Two unequal rooms joined by two doors

The hard box 0 < x < 15, 0 < y < 11 has a thin hard wall at x = 8, open for 1 < y < 3 and 6 < y < 10. Bound the lowest levels of the continuum −∇².

Bounds, including those on the lowest level's shift, are rounded outwards (lower ones down, upper ones up). Gaps, percentages and the shift come from the printed numbers.

Without the wall, the first levels are 346π²/27225 = 0.1254 and 709π²/27225 = 0.2570. With the doors shut, the first is 185π²/7744 = 0.23578. At energy E, the mode sin qy with q = mπ/11 has κ = √(q² − E), and with unit value at the wall and zero at both ends, its slope drops there by D = κ(coth 8κ + coth 7κ).

Weinstein's method lowers the levels by relaxing ψ = 0 on the wall to the single condition ∫gψ dy = 0. Take g = 3 on (0.75, 1), 4 on (3, 3.25), 3 on (3.25, 5.75), 12 on (5.75, 6), 6 on (10, 10.25) and 1 on (10.25, 11), so that G = ∫g sin qy dy = [3 cos(3q/4) − 3 cos(q) + 4 cos(3q) − cos(13q/4) + 9 cos(23q/4) − 12 cos(6q) + 6 cos(10q) − 5 cos(41q/4) − cos(11q)]/q. At E = 0.211:

m | κ | D | G | G²/D ≤
1 | 0.359768i | −1.8344 | 11.4413 | −71.36
2 | 0.3395 | 0.6879 | 3.541 | 18.23
3 | 0.7233 | 1.447 | −4.656 | 14.99
4 | 1.046 | 2.092 | −4.8318 | 11.16
5 | 1.352 | 2.704 | 4.675 | 8.09
6 | 1.651 | 3.302 | −0.824 | 0.21
7 | 1.9457 | 3.891 | 1.195 | 0.37
8 | 2.238 | 4.476 | 1.250 | 0.35
9 | 2.529 | 5.058 | 5.036 | 5.02
10 | 2.819 | 5.638 | −3.334 | 1.98

The later terms add at most 9.49, for a total of at most −1.47. A negative total means that the constraint removes the one level below E, so λ₁ ≥ 0.211. From above, let ψ solve −∇²ψ = Eψ in each room. Across the doors it is piecewise linear, with 0 at the ends and 1 at 1.5, 2 at 2, 2 at 2.5, 4 at 6.5, 6 at 8 and 3 at 9.5. Its transform is F = [−2 sin(q) + 2 sin(2q) + 4 sin(5q/2) − 4 sin(3q) − 8 sin(6q) + 20/3 sin(13q/2) + 10/3 sin(8q) + 4 sin(19q/2) − 6 sin(10q)]/q². At E = 0.216:

m | κ | D | F | F²D ≤
1 | 0.36665i | −2.300 | 13.274 | −405.2
2 | 0.33207 | 0.6738 | −11.313 | 86.3
3 | 0.7198 | 1.440 | 7.748 | 86.5
4 | 1.0436 | 2.087 | 4.692 | 46.0
5 | 1.35025 | 2.7005 | −4.9739 | 66.9
6 | 1.6494 | 3.299 | 1.264 | 5.3
7 | 1.9444 | 3.889 | −1.195 | 5.6
8 | 2.237 | 4.474 | −1.187 | 6.4
9 | 2.528 | 5.056 | −2.530 | 32.4
10 | 2.818 | 5.636 | 0.883 | 4.4

The later terms add at most 45.9, for a total of at most −19.5. This has the sign of ∫|∇ψ|² − Eψ², so λ₁ ≤ 0.216. With several functions of each kind the sums become matrices, whose negative eigenvalues count the levels. The first row below starts afresh, with a constant g on each piece of wall and a single hat function in each door, and later rows subdivide these, most finely near the wall's tips.

functions g, ψ | λ₁ | λ₂ | λ₃ | λ₄ | λ₁'s gap/shift | time
3, 2 | 0.206 to 0.221 | 0.2641 to 0.2695 | 0.401 to 0.445 | 0.5021 to 0.5074 | 65% | 0.1 s
12, 10 | 0.2118 to 0.2140 | 0.2660 to 0.2668 | 0.4301 to 0.4344 | 0.5047 to 0.5054 | 9.5% | 0.2 s
24, 20 | 0.21246 to 0.21297 | 0.2662 to 0.2664 | 0.4315 to 0.4326 | 0.5049 to 0.5051 | 2.2% | 0.2 s
50, 40 | 0.212672 to 0.212724 | 0.2662 to 0.2664 | 0.4319 to 0.4321 | 0.5049 to 0.5050 | 0.23% | 0.5 s

The shift of λ₁ from the shut room is 0.02305 to 0.02311, and the table divides by the first. That is 21% of what removing the wall would give, with 55% of it open.